The spectral gap from a supersymmetric partner

(a) On the line let W = 2x|x| + x/2 and H₋ = −d²/dx² + W² − W′. Its gap Δ is the slowest relaxation rate of the diffusion dX = −2W(X)dt + √2·dB. Bound Δ.
(b) As in (a), with W = 2x|x| + 2x.

Bounds are rounded outwards (lower ones down, upper ones up). Percentages come from the rounded numbers as printed.

(a) With Q = d/dx + W, H₋ = Q†Q annihilates the normalizable exp(−∫W). QQ† has the same spectrum without that zero, so Δ is the lowest level of H = QQ† = −d²/dx² + V, with V = W² + W′. V and its ground state are even, so only x > 0 is written. For x > 0, V = 4x⁴ + 2x³ + x²/4 + 4x + 1/2.

As H = H₋ + 2W′ and
  2W′ − 1 = 8x ≥ 0
the Bakry–Émery bound is Δ ≥ 1.

For real w(x), integrating ‖ψ′ + wψ‖² by parts gives H = A†A + U, with A = d/dx + w and U = V + w′ − w² (w(0) = 0 leaves no boundary term). As A†A ≥ 0, Δ ≥ inf U, and a number lies under U if the difference can be written with no negative term.

With w = ax, U = 4x⁴ + 2x³ + (1/4 − a²)x² + 4x + a + 1/2, and inf U is largest near a = 3.05. For w = 91x/30,
  w′ = 91/30 and w² = 8281x²/900
  U = 4x⁴ + 2x³ − 2014x²/225 + 4x + 53/15
  U − 53/15 = 4x⁴ + 2x³ − 2014x²/225 + 4x = 4x²(x − 2/3)² + (22/3)x(x − 1207/1650)² + 28151x/371250 ≥ 0
so Δ ≥ 53/15 > 3.5333.

No orthogonality is needed for an upper bound on the partner. The state ψ = e^(−a²x²/2) has ⟨xⁿ⁺²⟩/⟨xⁿ⟩ = (n + 1)/(2a²) and ⟨x⟩ = 1/(√π·a), and kinetic energy a²/2. So ⟨H⟩ = a²/2 + 3/a⁴ + 2/(√π·a³) + 1/(8a²) + 4/(√π·a) + 1/2, which has a minimum near a = 1.78, and a = 7/4 gives Δ ≤ 49/32 + 768/2401 + 128/(343√π) + 2/49 + 16/(7√π) + 1/2 < 3.8921.

So 3.5333 ≤ Δ ≤ 3.8921, a gap of 9.2% of Δ itself. Numerically (uncertified) Δ ≈ 3.88586. On the same scale the lower bounds 1.0000 and 3.5333 miss it by 74% and 9.1%, and the upper by 0.16%.

(b) For x > 0, V = 4x⁴ + 8x³ + 4x² + 4x + 2.

As H = H₋ + 2W′ and
  2W′ − 4 = 8x ≥ 0
the Bakry–Émery bound is Δ ≥ 4.

With w = ax, U = 4x⁴ + 8x³ + (4 − a²)x² + 4x + a + 2, and inf U is largest near a = 4.11. For w = 33x/8,
  w′ = 33/8 and w² = 1089x²/64
  U = 4x⁴ + 8x³ − 833x²/64 + 4x + 49/8
  U − 97/16 = 4x⁴ + 8x³ − 833x²/64 + 4x + 1/16 = x(x − 7/12)²(4x + 38/3) + (77/192)(x − 268/693)² + 755/299376 ≥ 0
so Δ ≥ 97/16 > 6.062.

The state ψ = e^(−a²x²/2) has ⟨xⁿ⁺²⟩/⟨xⁿ⟩ = (n + 1)/(2a²) and ⟨x⟩ = 1/(√π·a), and kinetic energy a²/2. So ⟨H⟩ = a²/2 + 3/a⁴ + 8/(√π·a³) + 2/a² + 4/(√π·a) + 2, which has a minimum near a = 2.06, and a = 2 gives Δ ≤ 2 + 3/16 + 1/√π + 1/2 + 2/√π + 2 = 75/16 + 3/√π < 6.381.

So 6.062 ≤ Δ ≤ 6.381, a gap of 5.0% of Δ itself. Numerically (uncertified) Δ ≈ 6.3680. On the same scale the lower bounds 4.000 and 6.062 miss it by 37% and 4.8%, and the upper by 0.20%.